Enclosing the natural occupation numbers of LiBe

LiBe has a bond of 2.57 Å, with z pointing from Li to Be. Ĥ is the Coulomb Hamiltonian of 3 electrons in all 26 cc-pVDZ orbitals outside a frozen core of 4 electrons, where Hartree–Fock (ROHF) fills 3σ² 4σ¹. Its rounded integrals define a finite-basis problem, not the continuum one. Energies are in mEh, with totals counted from E(ROHF) = −22.003 Eh. The lowest spin-averaged Fock levels are 3σ −287 (61% on Be), 4σ −53 (82% on Be), 5σ 20 (88% on Li), 1π 29 (88% on Li), 6σ 81 and 2π 105. Percentages are uncertified weights of orbitals on atoms and, below, of vectors in excitations i → a of the ROHF determinant (only the largest are listed).

ψ is the lowest of 1628 ²A₁ states (in C₂v), and n₁ ≥ … ≥ n₂₆ are the eigenvalues of its spin-summed one-electron density matrix. Given sharp floors L under its energy and β under the next level, bound them from the energies E and occupations of trial states φ: Ritz vectors in the Hartree–Fock determinant's Krylov spaces. Bounds are rounded outwards. Widths are taken from the printed bounds; other table entries, intermediate steps and diagnostics use unrounded values.

As an exception, sums of occupations come from their rounded bounds. The margin (±) from Weyl's inequality is rounded up.

The second ²A₁ level (60% 4σ → 5σ), rounded down, is β = −10. A verified Cholesky factorization of Ĥ − β plus a rank-one term proves that only ψ lies below it (this step needs the whole matrix, and is not timed below). A converged Temple bound gives L ≈ −54.1202. By Eckart, the angle between φ and ψ has sin²θ ≤ (E − L)/(β − L). Half of any orbital's occupation is a probability, sin²α, and no measurement separates two states by more than their angle, so α moves by at most θ. By min–max this holds for each n_k.

Krylov 8 lies 0.95935 above L, so θ ≤ arcsin √(0.95935/44.120) ≈ 0.1480. Its n₃ = 0.0556 has α = 0.1676, so ψ's lies between 2 sin²(0.1676 − θ) and 2 sin²(0.1676 + θ), in [0.0007, 0.1927]. Its n₁ = 1.8367 has α = 1.2810, so ψ's lies between 2 sin²(1.2810 − θ) and 2 sin²(1.2810 + θ), in [1.640, 1.961]. Weyl's inequality with the trace distance gives only n₃ = 0.0556 ± 0.295, which does not even prove it positive. The last column divides by the uncertified true n₃ = 0.0530.
φ | dimension | ms to find φ | E − L | θ ≤ | true θ (uncertified) | n₁ of φ | of ψ | n₃ of φ | of ψ | width/n₃
ROHF | 1 | <0.1 | 54.1 | no bound | – | – | – | – | – | –
Krylov 2 | 2 | 3 | 16.8 | 0.666 | 0.31 | 1.9382 | [0.885, 2] | 0.0147 | [0, 0.933] | 18
Krylov 4 | 4 | 5 | 3.42 | 0.283 | 0.23 | 1.8606 | [1.454, 2] | 0.0447 | [0, 0.352] | 6.6
Krylov 6 | 6 | 7 | 1.84 | 0.206 | 0.19 | 1.8417 | [1.556, 1.988] | 0.0544 | [0, 0.264] | 5.0
Krylov 8 | 8 | 9 | 0.959 | 0.148 | 0.12 | 1.8367 | [1.640, 1.961] | 0.0556 | [0.0007, 0.1927] | 3.6
Krylov 12 | 12 | 12 | 0.103 | 0.0484 | 0.032 | 1.8360 | [1.779, 1.886] | 0.0531 | [0.026, 0.089] | 1.2
Krylov 16 | 16 | 16 | 0.00574 | 0.0115 | 0.0055 | 1.8340 | [1.821, 1.847] | 0.0531 | [0.046, 0.061] | 0.28

With Krylov 16's θ ≤ 0.0115, the largest occupations are:
occupation | φ's natural orbital | in φ | α | in ψ
n₁ | 98% 3σ | 1.8340 | 1.2786 | [1.821, 1.847]
n₂ | 94% 4σ | 0.9763 | 0.7736 | [0.953, 1]
n₃, n₄ | 61% 2π | 0.0531 | 0.1637 | [0.046, 0.061]
n₅ | 53% 5σ | 0.0462 | 0.1526 | [0.039, 0.054]
n₆, n₇ | 38% 3π | 0.0092 | 0.0679 | [0.0063, 0.0126]
n₈ | 44% 10σ | 0.0087 | 0.0662 | [0.0059, 0.0121]
n₉ | 47% 8σ | 0.0066 | 0.0573 | [0.0042, 0.0095]
n₁₀ | 39% 9σ | 0.0008 | 0.0195 | [0.0001, 0.0020]
n₁₁, n₁₂ | 48% 6π | 0.0005 | 0.0163 | [0, 0.0016]
n₁₃, n₁₄ | 85% 2δ | 0.0003 | 0.0121 | [0, 0.0012]
n₁₅, n₁₆ | 56% 5π | 0.0002 | 0.0108 | [0, 0.00099]

The weak occupations, from n₃ on and including those not shown, add up to [0.153, 0.238], while 3 less the others gives [0.153, 0.226]. Between 0.02 and 1.98, a common rule for choosing active orbitals, lie n₁ to n₅, and provably no others. Lowering L by 0.1 would widen n₃ to [0.026, 0.090], by 1 to [0.0003, 0.1903] and by 10 to [0, 0.653].

Varying Li–Be, with new orbitals, Krylov 16 gives:
Li–Be | E − L | β − L | θ ≤ | n₁ of φ | of ψ | n₃ of φ | of ψ
2.20 Å | 0.00918 | 44 | 0.0145 | 1.8379 (3σ) | [1.821, 1.854] | 0.0559 (2π) | [0.046, 0.066]
2.57 Å | 0.00574 | 44 | 0.0115 | 1.8340 (3σ) | [1.821, 1.847] | 0.0531 (2π) | [0.046, 0.061]
3.50 Å | 0.000620 | 54 | 0.00340 | 1.8174 (3σ) | [1.8134, 1.8214] | 0.0586 (5σ) | [0.0563, 0.0610]
4.10 Å | 0.000110 | 61 | 0.00134 | 1.8159 (3σ) | [1.8143, 1.8175] | 0.0599 (2π) | [0.0590, 0.0609]